Ground state of 28 particles with the inverse-cube repulsion 1/r³ in a 3D harmonic trap

28 identical classical particles move in 3 dimensions, each with the energy U = ρ²/2 at distance ρ from the centre. Each of the 378 pairs adds v = 1/r³, with r the straight-line distance. Enclose the lowest energy E₀ over all configurations.

Bounds are rounded outwards (lower ones down, upper ones up). Gaps come from the printed bounds.

The tangent in r² at r = 2.43 gives v ≥ 0.17422 − 0.017704r² (rounded outwards). As Σ_pairs r² ≤ 28 Σρ², each particle is left with U − 0.495712ρ² ≥ 0, and E₀ ≥ 65.8.

The best of 600 numerical descents (point group C3), with its particles grouped by ρ, and with distances and energies from the unrounded positions:
particles | ρ | nearest r | ΣU | Σv within
4 | 0.86 to 0.87 | 1.41 | 1.497 | 2.129
24 | 1.94 to 2.22 | 1.45 to 1.51 | 53.614 | 22.660
Pairs between rows add 11.951. The total, verified and rounded up, gives E₀ ≤ 91.86.

Let K(x, x′) = Σ_m K_m(ρ, ρ′) P_m(cos γ), with Legendre polynomials of the angle γ at the centre. If each K_m is a positive semidefinite form in a few functions of ρ, then Σ_ij K, with i = j included, is a sum of squares. Subtracting it and sharing the one-body terms among the pairs gives E₀ ≥ 378 min [v − 2K(x, x′) + W(x) + W(x′)] with W = [U − K(x, x)]/27. With functions adapted to the trial configuration above, a semidefinite program picks K at sampled positions, and the minimum is then bounded rigorously on small cells, and far out by the growth of U. Its dual, the relaxed optimum, is a pair distribution that no configuration need have. The table gives its (uncertified) particle count and mean ρ in zones cut midway between the rows above. Gaps are relative to 28a|v′(a)| = 25.9, with a = 1.48 the median nearest distance.
functions for m = 0, 1, … | relaxed optimum | lower bound | gap | seconds
3 1 1 1 | 16.65 at 1.31, 11.35 at 2.13 | 73.5 | 71% | 6.2
4 2 2 1 1 1 | 1.4 at 0.45, 26.6 at 1.9 | 85.06 | 26% | 6.9
5 3 3 2 2 1 1 1 | 5.02 at 1.03, 22.98 at 2.09 | 90.37 | 5.8% | 8.1
6 4 4 3 3 2 2 2 1 1 | 4.45 at 0.91, 23.55 at 2.12 | 91.48 | 1.5% | 11
7 5 5 4 4 3 3 2 2 2 1 1 1 | 4.3 at 0.9, 23.7 at 2.12 | 91.59 | 1.0% | 8.7

A harmonic costs nothing on a thin shell where its own sum vanishes. On the trial's largest row, the unrounded angles give Σ_ij P_m(cos γ) = 0.001, 0.001, 0.03, 0.2, 0.03, 0.76, 0.03, 55.89, 103.72, 18.2, 0.2, 11.34 for m = 1 to 12. Of the best kernel's gap of 0.27 (with shares from unrounded values), 15% is the trial's Σ_ij K, led by m = 4 (6%) and m = 6 (6%). Passing from sampled positions to whole cells loses 18%, and the rest is pairs above the minimum.

The number n of particles with ρ < 1.375 is 4 in the trial and 4.3 in the best kernel's relaxed optimum. Once n is fixed, pairs with two, one or no particles there can have separate minima. For n = 4 a new kernel gives 6 × 0.23693 + 96 × 0.24158 + 276 × 0.24279 ≥ 91.62. One more kernel is made for n = 0 to 3 together and one for n = 5 to 28 together (32 s in all), and each n takes the best bound from any kernel, the earlier ones included:
n | E, at least
0 to 1 | 91.93
2 | 91.84
3 | 91.72
4 | 91.62
5 | 91.63
6 | 91.70
7 | 91.76
8 | 91.83
9 to 28 | 91.91
Bounds above 91.86 rule out all but n = 2 to 8 for a ground state. In all, 91.62 ≤ E₀ ≤ 91.86, a gap of 0.93% against the tangent's 101%.